Lower bounds from spin-reflection positivity for an acyclic C₁₀H₁₂ non-Kekulé diradical in the Hubbard model

The molecule is C₁₀H₁₂, with the SMILES [CH2]C=C(C=C)C=CC([CH2])=C. Its 10 carbons, numbered in that order, have one π orbital each, and the nine bonds are 1–2–3–4–5, 6–7–8–9, 3–6 and 8–10. The Hamiltonian is H = −t Σ hᵢⱼ + U Σ nᵢ↑nᵢ↓, where hᵢⱼ = Σσ (c†ᵢσ cⱼσ + h.c.) hops along a bond. Here t = 1 and U = 3, so energies are in units of t.

E(M) is the lowest energy of this finite lattice model with 10 π electrons and Sᶻ = M, that is, with total spin at least M. We certify these energies and the spin gap.

Bounds are rounded outwards (lower ones down, upper ones up), unless marked ≈. Differences and percentages come from the printed numbers, and errors marked < are rounded up.

Atoms 1, 3, 5, 7, 9 and 10 form one sublattice, against four in the other, and we start from half the difference, M = 1. Exchange particles and holes for the down spins, with a sign on one sublattice. A state becomes a 210×210 matrix W, indexed by the occupations a of six up electrons and b of six down holes. H acts as L(W) = TW + WT + D∘W, where T is the spinless hopping, ∘ multiplies entries, and D(a, b) = 18 − 3a·b. The cross term is minus a Gram matrix.

Replacing a Hermitian W by |W| can't raise that term and changes no other, so some lowest state has W₀ ⪰ 0 (Lieb). If W ≻ 0 and L(W) ⪰ eW, then E(1) tr(W₀W) = tr(W₀L(W)) ≥ e tr(W₀W). This matrix form of Barta's bound needs only 210×210 factorizations for 44,100 amplitudes. The Hückel levels are ±2.074, ±1.732, ±1, ±0.835 and 0 (twice). W = 1 has L(W) = 2T, so the lowest six give e ≈ 2×(−5.641) = −11.282. The best determinant found gives −5.28747 and a converged Lanczos vector −6.14879. Errors below are measured from the latter, as shares of the correlation energy between the two, 0.86132.

The matrix exp(−βT) is a projected spin-density-wave state, and multiplying its entries by exp(−gD), a Gutzwiller factor, keeps it positive. With tr W² = 1 and δ = 10⁻⁷ added to the diagonal, the largest e and the Rayleigh quotient bracket E(1) (a dash is below −100):

β | g = 0 | g = 0.05 | g = 0.1 | g = 0.2 | g = 0.3
0.3 | [−7.9, −4.0] | [−8.2, −3.7] | [−8.5, −3.3] | [−9.1, −2.7] | [−9.6, −2.0]
0.5 | [−8.7, −5.0] | [−7.08, −4.9] | [−7.5, −4.6] | [−8.1, −3.9] | [−8.8, −3.1]
0.7 | [−31, −5.34] | [−10.5, −5.41] | [−6.81, −5.31] | [−7.5, −4.7] | [−8.2, −4.0]
1.5 | [–, −4.9] | [−42, −5.45] | [−17, −5.78] | [−6.90, −5.88] | [−7.3, −5.39]
3 | [–, −4.5] | [−61, −5.16] | [−26, −5.62] | [−14.2, −5.98] | [−11.6, −5.69]
10 | [–, −4.3] | [–, −5.0] | [−63, −5.53] | [−66, −5.92] | [−74, −5.67]

The best lower bound here, at β = 0.7 and g = 0.1, errs by 77%, and the best upper bound, at β = 3 and g = 0.2, by 20%. The latter state's own lower bound is worse than that of W = 1. Lanczos vectors grown from W = 1 needn't be positive, so δ is tuned for their lower bounds.

steps | least eigenvalue of W | δ | E(1) ≥ | error | E(1) ≤ | error
4 | −0.03 | 0.1 | −7.70 | 180% | −5.125 | 119%
8 | −0.02 | 0.1 | −7.57 | 165% | −5.977 | 20%
12 | −0.004 | 0.03 | −8.57 | 281% | −6.138 | 1.3%
16 | −0.003 | 0.1 | −9.25 | 360% | −6.14819 | 0.070%
24 | −4×10⁻⁵ | 3×10⁻⁴ | −6.37 | 26% | −6.14878 | 0.0012%
32 | −9×10⁻⁷ | 10⁻⁵ | −6.1576 | 1.0% | −6.14879 | <0.002%

After 75 Lanczos steps, W's eigenvalues begin 0.843, 0.247, 0.245, 0.195 and 0.166. With δ = 10⁻⁹ it proves −6.14880 ≤ E(1) ≤ −6.14879, in 0.4 s. Other sectors go the same way.

M | size of W | free electrons | E(M) ≥ | E(M) ≤ | E(M) − E(M − 1)
0 | 252 | −11.282 | −6.1489 | −6.1487 | –
1 | 210 | −11.282 | −6.1488 | −6.1487 | [−0.0001, 0.0002]
2 | 120 | −9.612 | −5.2353 | −5.2352 | [0.9134, 0.9136]
3 | 45 | −7.612 | −4.2152 | −4.2151 | [1.0200, 1.0202]
4 | 10 | −4.148 | −2.2295 | −2.2294 | [1.9856, 1.9858]
5 | 1 | 0.000 | 0.0000 | 0.0000 | [2.2294, 2.2295]

So E(1) belongs to a triplet, no state lies more than 0.0002 below it, and the lowest state of higher spin is 0.9134 to 0.9136 above it, against 1.670 for free electrons.